Bazley's matrices for the lowest S state of two particles of masses 5 and 1 around a charge 2

In the continuum, with a fixed nucleus, in units of 1/2 bohr and 4 hartree,
H = p₁²/10 + p₂²/2 − 1/r₁ − 1/r₂ + 1/(2r₁₂).
Bound E, the bottom of the spectrum with L = 0 and even parity.

Final and intermediate bounds are rounded outwards (lower ones down, upper ones up). Gaps come from the printed bounds.

1. No repulsion. The lowest S levels Eₖ are −3 (1s1s), −21/8 (1s2s), −23/9 (1s3s) and −81/32 (1s4s), with the continuum at −5/2, so E ≥ −3. The radial functions, before normalizing, are
1s of particle 1: e^(−5r); 1s of particle 2: e^(−r); 2s of particle 2: (2 − r)e^(−r/2); 3s of particle 2: (27 − 18r + 2r²)e^(−r/3).

2. The matrix B of r₁₂. With x < y the two radii, r₁₂'s Legendre series contains (x²/(3y) + y)P₀. Call the radial integrals Dₖ. For example, particle 1's 1s cloud, spherically averaged, lies at a mean distance r + 1/(25r) − (1/(25r) + 0.1)e^(−10r) from a point at radius r.
B₁₁ = D₀ ≈ 1.53843
B₁₂ = D₀ ≈ −0.550873
B₂₂ = D₀ ≈ 6.00981
B₁₃ = D₀ ≈ −0.239540
B₂₃ = D₀ ≈ −1.84833
B₃₃ = D₀ ≈ 13.5044

3. Projecting the repulsion. On any span of these states, 1/(2r₁₂) ≥ B⁻¹/2 by Cauchy–Schwarz, while states outside it keep at least the next bare level. With 1s1s alone, B₁₁ ≤ 1.5385 gives E ≥ min(−3 + 1/(2·1.5385), −21/8) = −8231/3077 ≥ −2.6751.
For more states, let M = 2B + diag(1/(Eₖ − e)). By Sylvester's law of inertia, the projected operator has as many levels below e as there are Eₖ < e, less the number of M's negative pivots. Each M below comes from the rounded B, and its pivots have the same signs with the exact B.
With 1s2s added, at e = −2.6712, above one bare level, M ≈ [0.03550, −1.101746; −1.101746, 33.66464] has pivots 0.036, −0.53. So E ≥ −2.6712.
With 1s3s added, at e = −2.6702, above one bare level, M ≈ [0.04472, −1.101746, −0.479080; −1.101746, 34.14351, −3.69666; −0.479080, −3.69666, 35.7314] has pivots 0.045, 7.00, −3.72. So E ≥ −2.6702.
Likewise, at e = −2.5371, above three bare levels, M ≈ [0.91657, −1.101746, −0.479080; −1.101746, 0.64306, −3.69666; −0.479080, −3.69666, −27.1754] has pivots 0.92, −0.68, −0.63, so the second S level is at least −2.5371.

4. A trial state. Couple the orbitals e^(−9r) (s) and e^(−r) (s), which have ⟨p²⟩ = 81 and 1, and ⟨1/r⟩ = 9 and 1.
The first has the potential 1/r − (1/r + 9)e^(−18r), which over the second's radial density 4r²e^(−2r) gives F⁰ = 1 − 0.01 − 0.009 = 0.981.
Multiplying the exponents by t gives ⟨H⟩ ≤ 8.6t² − 9.5095t, whose minimum at t ≈ 0.5529 proves E ≤ −2.6287.

Result: −2.6702 ≤ E ≤ −2.6287. Relative to the trial energy's rise above step 1, 0.3713, the gaps are 12.5% (one state), 11.4% (two states) and 11.2% (three states). A large basis gives −2.6308 (uncertified), 0.0394 above the lower bound and 0.0021 below the upper. Removing the outer particle within this sector takes between 0.514 and 0.681 hartrees.